Charge transfer with four strictly correlated electrons on 7 sites of a triangular lattice

A finite lattice model has four electrons, at most one per site. Along two unit vectors at 60°, the sites are A (1,0), B (2,0), C (0,1), D (8,0), E (6,1), F (7,1), G (6,2):

   A B           D
  C           E F
               G

The Coulomb pair energy 36/r is rounded to w = 36, 21, 18, 8, 7, 6, 6, 6, 5, 5, 5 at squared distances r² = 1, 3, 4, 21, 28, 31, 36, 39, 43, 49, 57. For 0 ≤ x ≤ 0.8 the mean occupations are ρ = A 1 − x, B 1 − x, C 1 − x, D 0.2 + x, E 0.4, F 0.2 + x, G 0.2 + x. A plan is a mixture of configurations (lists of occupied sites) with these means, and V(x) is the least mean repulsion of any plan.

The pair energies are
   B  C D  E  F  G
A 36 36 5  6  5  6
B    21 6  8  6  7
C       5  6  5  5
D         21 36 18
E            36 36
F               36

Lower bounds. For a potential u on the sites, let c be the least of repulsion minus summed u over the 35 configurations. Averaging over a plan gives V(x) ≥ c + Σ u_i ρ_i(x), a line of slope u_D + u_F + u_G − u_A − u_B − u_C. Each u below is optimal at the stated x, and a configuration that attains c is in brackets.
1. At x = 0, u = (49, 36, 33, 0, 4, 0, 2) has c = 109 − 118 = −9 (ABCD) and Σuρ = 120 − 116x, so V ≥ 111 − 116x.
2. At x = 0.8, u = (1, 4, 0, 59, 78, 92, 75) has c = 109 − 230 = −121 (ADEF) and Σuρ = 81.4 + 221x, so V ≥ −39.6 + 221x.
3. Lines 1 and 2 cross at x ≈ 0.45, where u = (15, 3, 0, 14, 18, 32, 16) has c = 97 − 68 = 29 (ABEF) and Σuρ = 37.6 + 44x, so V ≥ 66.6 + 44x.
4. Lines 1 and 3 cross at x ≈ 0.28, where u = (48, 35, 32, 0, 20, 16, 17) has c = 113 − 135 = −22 (ABCE) and Σuρ = 129.6 − 82x, so V ≥ 107.6 − 82x.
5. Lines 2 and 3 cross at x = 0.6, where u = (1, 4, 0, 30, 49, 63, 46) has c = 109 − 143 = −34 (ADEF) and Σuρ = 52.4 + 134x, so V ≥ 18.4 + 134x.
6. Lines 3 and 4 cross at x ≈ 0.33, where u = (31, 18, 15, 0, 3, 18, 2) has c = 109 − 82 = 27 (ABCF) and Σuρ = 69.2 − 44x, so V ≥ 96.2 − 44x.
7. Lines 3 and 5 cross at x ≈ 0.54, where u = (1, 4, 0, 29, 33, 47, 31) has c = 92 − 94 = −2 (ADEG) and Σuρ = 39.6 + 102x, so V ≥ 37.6 + 102x.
8. Lines 3 and 6 cross at x ≈ 0.34, where u = (16, 3, 0, 13, 16, 31, 15) has c = 94 − 63 = 31 (ABDF) and Σuρ = 37.2 + 40x, so V ≥ 68.2 + 40x.

Upper bounds. At both ends, and wherever the highest line changes, a plan attains it:
x = 0: 0.4 ABCE + 0.2 ABCD + 0.2 ABCF + 0.2 ABCG costs 0.4·113 + 0.2·109 + 0.2·109 + 0.2·111 = 111.
Lines 1 and 4, x = 3.4/34 = 0.1: 0.4 ABCE + 0.3 ABCF + 0.1 ABDG + 0.1 ACDG + 0.1 BCDG costs 0.4·113 + 0.3·109 + 0.1·78 + 0.1·75 + 0.1·62 = 99.4.
Lines 4 and 6, x = 11.4/38 = 0.3: 0.3 ACEF + 0.3 BCDG + 0.2 ABDG + 0.1 ABCF + 0.1 ABEF costs 0.3·94 + 0.3·62 + 0.2·78 + 0.1·109 + 0.1·97 = 83.
Lines 6 and 8, x = 28/84 = 1/3: 1/3 ACEF + 1/3 BCDG + 2/15 ABDG + 1/15 ABDF + 1/15 ABEF + 1/15 ABFG costs (1/3)·94 + (1/3)·62 + (2/15)·78 + (1/15)·94 + (1/15)·97 + (1/15)·96 = 1223/15.
Lines 8 and 3, x = 1.6/4 = 0.4: 0.4 BCDG + 0.2 ABEF + 0.2 ACEF + 0.2 ADFG costs 0.4·62 + 0.2·97 + 0.2·94 + 0.2·106 = 84.2.
Lines 3 and 7, x = 29/58 = 0.5: 0.4 ADFG + 0.3 BCEF + 0.2 BCDG + 0.1 ADEG costs 0.4·106 + 0.3·82 + 0.2·62 + 0.1·92 = 88.6.
Lines 7 and 5, x = 19.2/32 = 0.6: 0.2 ADEG + 0.2 ADFG + 0.2 BCEF + 0.2 BDFG + 0.2 CDFG costs 0.2·92 + 0.2·106 + 0.2·82 + 0.2·109 + 0.2·105 = 98.8.
Lines 5 and 2, x = 58/87 = 2/3: 1/3 BDFG + 4/15 CDFG + 2/15 ADEF + 2/15 ADEG + 1/15 AEFG + 1/15 CEFG costs (1/3)·109 + (4/15)·105 + (2/15)·109 + (2/15)·92 + (1/15)·125 + (1/15)·124 = 1616/15.
x = 0.8: 0.4 DEFG + 0.2 ADFG + 0.2 BDFG + 0.2 CDFG costs 0.4·183 + 0.2·106 + 0.2·109 + 0.2·105 = 137.2.
Mixing neighbouring plans attains it in between, so V is exact throughout. Its greatest sag below its end-to-end chord is 40.38, and relative to that the largest gap was 67% with 2 lines, 15% with 3, 14% with 4, 5.1% with 5 or 6 and 0.63% with 7.

At a kink two potentials are optimal, so their difference stops a combination of counts n from fluctuating:
x | slope | in every optimal plan
0.1 | −116 → −82 | 17n(EF) + 16n(G) + n(D) = 17, and also n(DEF) = 1
0.3 | −82 → −44 | 19n(F) + 17n(D) + 2n(G) = 19, and also n(DF) = 1
1/3 | −44 → 40 | n(ABC) = 2
0.4 | 40 → 44 | n(E) − n(BC) − 2n(A) = −2, and also n(EG) = 1
0.5 | 44 → 102 | 29n(A) + 15n(C) + 14n(B) = 29, and also n(AB) = 1
0.6 | 102 → 134 | 16n(EF) + 15n(G) + n(D) = 32, and also n(DEF) = 2
2/3 | 134 → 221 | n(ABC) = 1
For any bias b between 134 and 221, V(x) − bx is least at x = 2/3.